Anharmonic zero-point energy of SCl₂

In dimensionless normal coordinates q ∈ ℝ³, without rotational and Coriolis terms, model SCl₂ by H = Σωᵢ(pᵢ² + qᵢ²)/2 + V₃ + V₄ + 0.005Σqᵢ⁶, with pᵢ = −i∂ᵢ. In cm⁻¹, ω₁ = 509 (S–Cl stretch), ω₂ = 495 (S–Cl stretch) and ω₃ = 200 (bend), and

V₃ = −14q₁³ − 9.8q₁²q₃ − 56q₁q₂² − 3.6q₃³,
V₄ = 0.43q₁⁴ + 5.3q₁²q₂² − 0.66q₁²q₃² + q₂⁴ − 1.6q₂²q₃² + 0.16q₃⁴.

These are the leading terms, rounded, of a fit to B3LYP/def2-TZVPP gradients, and the sextic wall is added by hand. Bound the lowest eigenvalue E. All claims are about this model, not about experiment.

Bounds, including any figure marked "at least", are rounded outwards (lower ones down, upper ones up), and the threshold for t is rounded up. Widths and percentages come from the printed numbers.

The wall is needed. Without it, the potential along q = t(1, 0, 1) is 354.5t² − 27.4t³ − 0.07t⁴, negative beyond t = 12.6, so a wave packet moved out there has arbitrarily low energy.

The harmonic ground state has energy 602, plus ¾(0.43 + 1 + 0.16) + ¼(5.3 − 0.66 − 1.6) = 1.9525 from V₄ and 0.028125 from the wall. So E ≤ 603.980625. At second order, V₃'s mean slopes lower this by 49²/1018 + 10.3²/400 = 2.624, and its three-quantum states by 0.655 (0.523 from q₁q₂²). The result, 600.702, is no bound.

For polynomials Wᵢ(q), ‖(∂ᵢ + Wᵢ)ψ‖² ≥ 0 says that pᵢ² ≥ ∂ᵢWᵢ − Wᵢ². So E ≥ L if the potential plus Σωᵢ(∂ᵢWᵢ − Wᵢ²)/2 − L is a sum of squares. A semidefinite program finds W and Gram matrices of sizes 13 and 7, which are then made exact and checked. The slack is the distance from L to the best upper bound, 600.731, relative to the 3.25 by which the harmonic state lies above that.

terms in Wᵢ | coefficients | L | slack | time
linear | 7 | 456.7 | 4430% | 100 ms
linear, and qᵢ², qᵢ³ | 12 | 551.9 | 1500% | 80 ms
any quadratic (without qᵢ³) | 17 | 594.7 | 186% | 90 ms
cubic in qᵢ and one other mode | 30 | 600.31 | 13% | 100 ms
any cubic | 33 | 600.31 | 13% | 100 ms

Ritz's method gives E ≤ 601.38 with up to 2 quanta (10 states), 600.733 with up to 4 quanta (35 states), 600.732 with up to 6 quanta (84 states) and 600.731 with up to 14 quanta (680 states).

The last certificate's largest terms are

W₁ ≈ 0.999q₁ − 0.065 − 0.034q₂² − 0.027q₁² − 0.012q₁q₃
W₂ ≈ q₂ − 0.078q₁q₂ + 0.006q₂q₃ + 0.002q₁²q₂ − 0.001q₂q₃²
W₃ ≈ 0.998q₃ − 0.026 − 0.02q₁² − 0.018q₃² − 0.014q₂²

To first order, −56q₁q₂² calls for 2·(−56)/1499 = −0.075 as the coefficient of q₁q₂ in W₂; the optimum has −0.078. The dual program is a relaxation: it minimizes the energy over moments of q that obey just these inequalities. The next table gives the fall in L when one Wᵢ alone is kept linear, and uncertified moments for linear W / cubic W / the best Ritz state.

mode | loss | ⟨q⟩ | ⟨q²⟩ | ⟨q⁴⟩
1 (509) | 36 | 0.039 / 0.096 / 0.096 | 0.649 / 0.513 / 0.512 | 24.04 / 0.65 / 0.79
2 (495) | 18 | 0 | 0.679 / 0.504 / 0.503 | 26.76 / 0.57 / 0.76
3 (200) | 5.6 | 0.051 / 0.053 / 0.053 | 0.756 / 0.506 / 0.506 | 43.05 / 0.77 / 0.77

Of the first row's slack, the second row (one-mode terms) removes 66%, and the fourth (those and pairs of modes) 99.71%. For this model of SCl₂, 600.31 ≤ E ≤ 600.731, a width of 0.070% of E. The harmonic value 602 is too high by at least 1.2, and the second-order one is not excluded. With the wall raised from 0.005, the same methods give [600.55, 600.80] (width 0.25) at 0.015 and [600.79, 601.00] (width 0.21) at 0.05.

Gaps and ratios use the printed bounds unless stated. Intermediate decimals and uncertified values are each rounded from full precision. The final lower bound is the row 'any cubic', and needs its whole certificate, not just the terms printed.